A four-state model of the spin population of C3 in the phenoxyl radical, bounded by hand

The phenoxyl radical, C₆H₅O, is the planar ring C(O)–CH–CH–CH–CH–CH, numbered 1 to 6 in that order, with O7 on C1. The ring atoms lie on a circle in the yz plane, with z pointing from its centre to C1 and numbers increasing from +z towards +y, and outside bonds are radial. Its bonds, and their symmetric copies, are C1–C2 = 1.45, C2–C3 = 1.38, C3–C4 = 1.41, C1–O7 = 1.25 and C–H = 1.09 Å. Take the Coulomb Hamiltonian Ĥ of 7 π electrons (42 more are frozen) in 7 orbitals: π₁² π₂² π₃² π₄¹ of Hartree–Fock (ROHF) in cc-pVDZ, and the 3 virtual π combinations closest to the STO-3G space. A is the spin population of C3, n↑ − n↓ on that atom for the largest S_z, averaged over its C₂v images. Atomic orbitals are the valence STO-3G functions, projected on the active orbitals and Löwdin-orthogonalized.

Keep only the ROHF determinant Φ and the normalized parts π₂ → π₆ of ĤΦ, π₃ → π₅ of AΦ and π₃² → π₅² of ĤΦ. In that order, rounding defines a finite model. With rows separated by semicolons, the energy above Φ's, in 0.01 Eh, is
H = [0, 7, 3, 8; 7, 50, −2, 0; 3, −2, 31, −3; 8, 0, −3, 69],
and A = 0.0021 + 0.01B, with
B = [0, 10, 20, 0; 10, 17, 0, 0; 20, 0, 33, −20; 0, 0, −20, 0].
Enclose ⟨B⟩ in the lowest eigenvector ψ of H, whose eigenvalue is E₀. Bounds are rounded outwards.

The bounds on s² and 2sΔ, and the second proof's energy U, are rounded up before they are used. Widths and the percentage come from the printed numbers.

Without its first row and column, H has Gershgorin discs that start at 50 − 2 = 48, 31 − 2 − 3 = 26 and 69 − 3 = 66. By interlacing, its second eigenvalue is at least β = 26. The discs of B give −30 ≤ B ≤ 73. A trial vector with mean energy U and variance σ² is within an angle of ψ whose sine s obeys s² ≤ σ²/(σ² + (β − U)²). If B has mean b and variance Δ² in it, splitting ψ along and across it gives b − 2sΔ − s²(b + 30) ≤ ⟨B⟩ ≤ b + 2sΔ + s²(73 − b).

Φ itself has U = b = 0, σ² = 7² + 3² + 8² = 122 and Δ² = 10² + 20² = 500. So s² ≤ 122/(122 + 26²) ≈ 0.153, 2sΔ ≤ 17.5, and ⟨B⟩ lies in [−23, 29].

First-order perturbation theory gives (1, −7/50, −3/31, −8/69), and 20 times that rounds to v = (20, −3, −2, −2). Then v·v = 417, Hv = (−43, −6, 10, 28) and Bv = (−70, 149, 374, 40), so U = −918/417 ≈ −2.20144, σ² = 2769/417 − U² ≈ 1.7940, b = −2675/417 ≈ −6.415 and Δ² = 168577/417 − b² ≈ 363.1. So s² ≤ 1.7940/(1.7940 + 28.201²) ≈ 0.00226, 2sΔ ≤ 1.82, and ⟨B⟩ lies in [−8.3, −4.4].

Correcting each entry but the first by its residual over H_ii − U gives (20, −3 + 12.6/52.2, −2 − 5.6/33.2, −2 − 23.6/71.2), and 5 times that rounds to v = (100, −14, −11, −12). Then v·v = 10461, Hv = (−227, 22, 23, 5) and Bv = (−360, 762, 1877, 220), so U = −23321/10461 ≈ −2.2293280, σ² = 52567/10461 − U² ≈ 0.055142, b = −69955/10461 ≈ −6.687 and Δ² = 4281773/10461 − b² ≈ 364.6. So s² ≤ 0.055142/(0.055142 + 28.229²) ≈ 6.92×10⁻⁵, 2sΔ ≤ 0.318, and ⟨B⟩ lies in [−7.01, −6.36].

A second proof needs no gap. If H + λB − L is positive, its mean in ψ gives λ⟨B⟩ ≥ L − E₀ ≥ L − U, with U = −2.22932 from the last v. Each L is just under the lowest eigenvalue of H + λB, found numerically, at the best of 12 round λ of each sign. For λ = 0.01 and L = −2.29746 that matrix is [2.29746, 7.1, 3.2, 8; 7.1, 52.46746, −2, 0; 3.2, −2, 33.62746, −3.2; 8, 0, −3.2, 71.29746]. Eliminating from the last row up, exactly but shown rounded, leaves [1.399812, 7.1, 3.559059; 7.1, 52.46746, −2; 3.559059, −2, 33.483836], then [1.021513, 7.312584; 7.312584, 52.347999], and finally 1.021513 − 7.312584²/52.347999 ≈ 6×10⁻⁶. All pivots are positive, so ⟨B⟩ ≥ (−2.29746 + 2.22932)/0.01 = −6.814.

For λ = −0.01 and L = −2.16496 that matrix is [2.16496, 6.9, 2.8, 8; 6.9, 51.99496, −2, 0; 2.8, −2, 32.83496, −2.8; 8, 0, −2.8, 71.16496]. Eliminating from the last row up, exactly but shown rounded, leaves [1.265641, 6.9, 3.114762; 6.9, 51.99496, −2; 3.114762, −2, 32.724793], then [0.969176, 7.090361; 7.090361, 51.872729], and finally 0.969176 − 7.090361²/51.872729 ≈ 1×10⁻⁵. All pivots are positive, so ⟨B⟩ ≤ (−2.16496 + 2.22932)/(−0.01) = −6.436.

The second proof's interval is 1.7 times narrower than the first proof's best. Together they put ⟨B⟩ in [−6.814, −6.436], and this model's ⟨A⟩ in [−0.06604, −0.06226]. Diagonalization (uncertified) gives E₀ = −2.23014, a second eigenvalue of 31.1 against β = 26, and ⟨B⟩ = −6.627, of whose size the width is 5.7%. With all ²B₁ states of these orbitals, ⟨A⟩ would be −0.106; the bounds cover neither the truncation nor the rounding.